One proton and four neutrons in the 0d5/2 shell with an attraction in J = 4 pairs alone: bounds on the lowest T = 3/2 level

One proton and four neutrons occupy one j = 5/2 orbit, a finite basis of 12 states. In MeV,
H = −n₄,
where n_J counts the pairs of angular momentum J = 0, …, 5 (isospin 1 for even J, 0 for odd). The lowest level thus has as many J = 4 pairs as its quantum numbers permit. Bound E, the lowest of the eleven levels with isospin T = 3/2 and any total spin I.

After allowing for any numerical error, bounds are rounded outwards (lower ones down, upper ones up). Gaps and percentages come from the printed numbers.

⟨H⟩ depends only on the mean n_J ≥ 0, so minimizing it under any conditions that every state obeys bounds E from below. There are 5·4/2 = 10 pairs, so E ≥ 10·(−1) = −10. Written as a sum over pairs, T² fixes Y = n₀ + n₂ + n₄ at T(T + 1)/2 + 3·5·3/8 = 15/2. These sum rules give −7.50, at n₁ = 5/2 and n₄ = 15/2.

The square of the rank-k multipole operator (k = 1, …, 5) can't be negative. Recoupled into pairs, it is G_k = 5 + 2 Σ R_k(J) n_J ≥ 0, with R_k(J) = −6(−1)^J{5/2 5/2 J; 5/2 5/2 k} (a 6j symbol). The isovector one (k ≥ 1) is G′_k = 15 + 2 (Σ_(J even) − 3 Σ_(J odd)) R_k(J) n_J ≥ 0. The SO(5) quasi-spin Casimir gives n₀ = [(5 − v)(13 − v)/4 + t(t + 1) − 15/4]/6 at seniority v and reduced isospin t. State counting allows (v, t) = (1, 1/2), (3, 3/2) and (3, 1/2), with n₀ = 3/2, 5/6 and 1/3, so 1/3 ≤ n₀ ≤ 3/2.

Of these 12 inequalities the minimum violates three. Each step imposes the violated one that raises the bound most. Bounds come from the unrounded minima.
1. Imposing n₀ ≥ 1/3 gives E ≥ −7.17, at n₀ = 1/3, n₁ = 5/2 and n₄ = 43/6. In its place, G₃ (which was −3.4) would give no gain and G′₂ (which was −2.4) would give no gain.
2. G₃ = 5 − (210 n₀ + 66 n₁ − 87 n₂ − 79 n₃ + 95 n₄ − 25 n₅)/105 is −67/18 there. Imposing G₃ ≥ 0 gives E ≥ −7.02, at n₀ = 1/3, n₂ ≈ 0.156, n₃ = 5/2 and n₄ = 638/91. In its place, G′₂ (which was −1.4) would give no gain.
3. G₂ = 5 + (70 n₀ + 46 n₁ + 7 n₂ − 29 n₃ − 35 n₄ + 25 n₅)/35 is −3.38 there. Imposing G₂ ≥ 0 gives E ≥ −6.49, at n₀ = 1/3, n₂ ≈ 0.685, n₃ ≈ 0.718, n₄ = 363/56 and n₅ ≈ 1.78.
Now all 12 hold. The linear program's multipliers give a certificate, in which no term after the first is negative in this sector. Using Σ n_J = 10,
H = −363/56 + (5/16) n₁ + (117/112) (n₀ − 1/3) + (15/32) G₃ + (5/32) G₂ − (11/56) (Y − 15/2) ≥ −363/56.
Leaving out one group at a time, the linear program falls to −7.17 without the odd-rank G_k, to −7.02 without the even-rank G_k and to −6.84 without seniority, and can spare the G′_k.

Trial states in this sector bound E from above. The one of seniority 1, with n_J ≈ 1.50, 0.36, 2.14, 0.83, 3.86, 1.31, gives E ≤ −3.85. The best T = 3/2 vector in 12 determinants (20 ms), with n_J ≈ 0.33, 0, 1.85, 0.69, 5.32, 1.81, gives E ≤ −5.32. The best vector's excess of 1.17 MeV over −6.49 comes from the certificate's terms (multiplier times value in the unrounded state), led by (15/32)·2.00 for G₃ (80%) and (5/32)·1.43 for G₂ (19%). The other 1% is rounding.

For O of the form a†a†a† (T1) or a†a†a (T2), the three-body terms of O†O + OO† ≥ 0 cancel, which leaves 25 matrix conditions on the n_J, of size ≤ 6. Step 3 violates six, above all T2 at rank 1/2 and isospin 1/2. That one implies −89 n₀ + 41 n₁ + 201 n₂ + 63 n₃ − 87 n₄ + 74 n₅ ≥ 0, where step 3 has −279, and this cut alone gives −5.55. With all 25, a minimum (uncertified) has n_J ≈ 0.33, 0.00, 1.66, 0.54, 5.51, 1.96.
conditions | E ≥ | gap | time
sum rules | −7.50 | 266% | <1 ms
linear program | −6.49 | 143% | 1 ms
+ T1 | −6.44 | 137% | 20 ms
+ T2 | −5.51 | 23% | 40 ms
Gaps to the upper bound are shares of the 0.82 MeV of binding below −4.50, the mean energy of all T = 3/2 states. So −5.51 ≤ E ≤ −5.32 MeV, with the lower bound from the T2 row, whose own certificate isn't printed.

With one proton, other numbers of neutrons and the least isospin that each allows, the two lower bounds and the upper one are:
neutrons | levels | linear program | + T1, T2 | E ≤
2 | 9 | −1.50 | −1.50 | −1.49
3 | 13 | −4.00 | −3.58 | −3.35
4 | 11 | −6.49 | −5.51 | −5.32
5 | 5 | −8.76 | −7.98 | −7.71
6 | 1 | −11.08 | −10.79 | −10.49
The second difference E(3) + E(5) − 2E(4) is therefore between −0.92 and −0.04 MeV. So E(4) lies above the mean of its neighbours.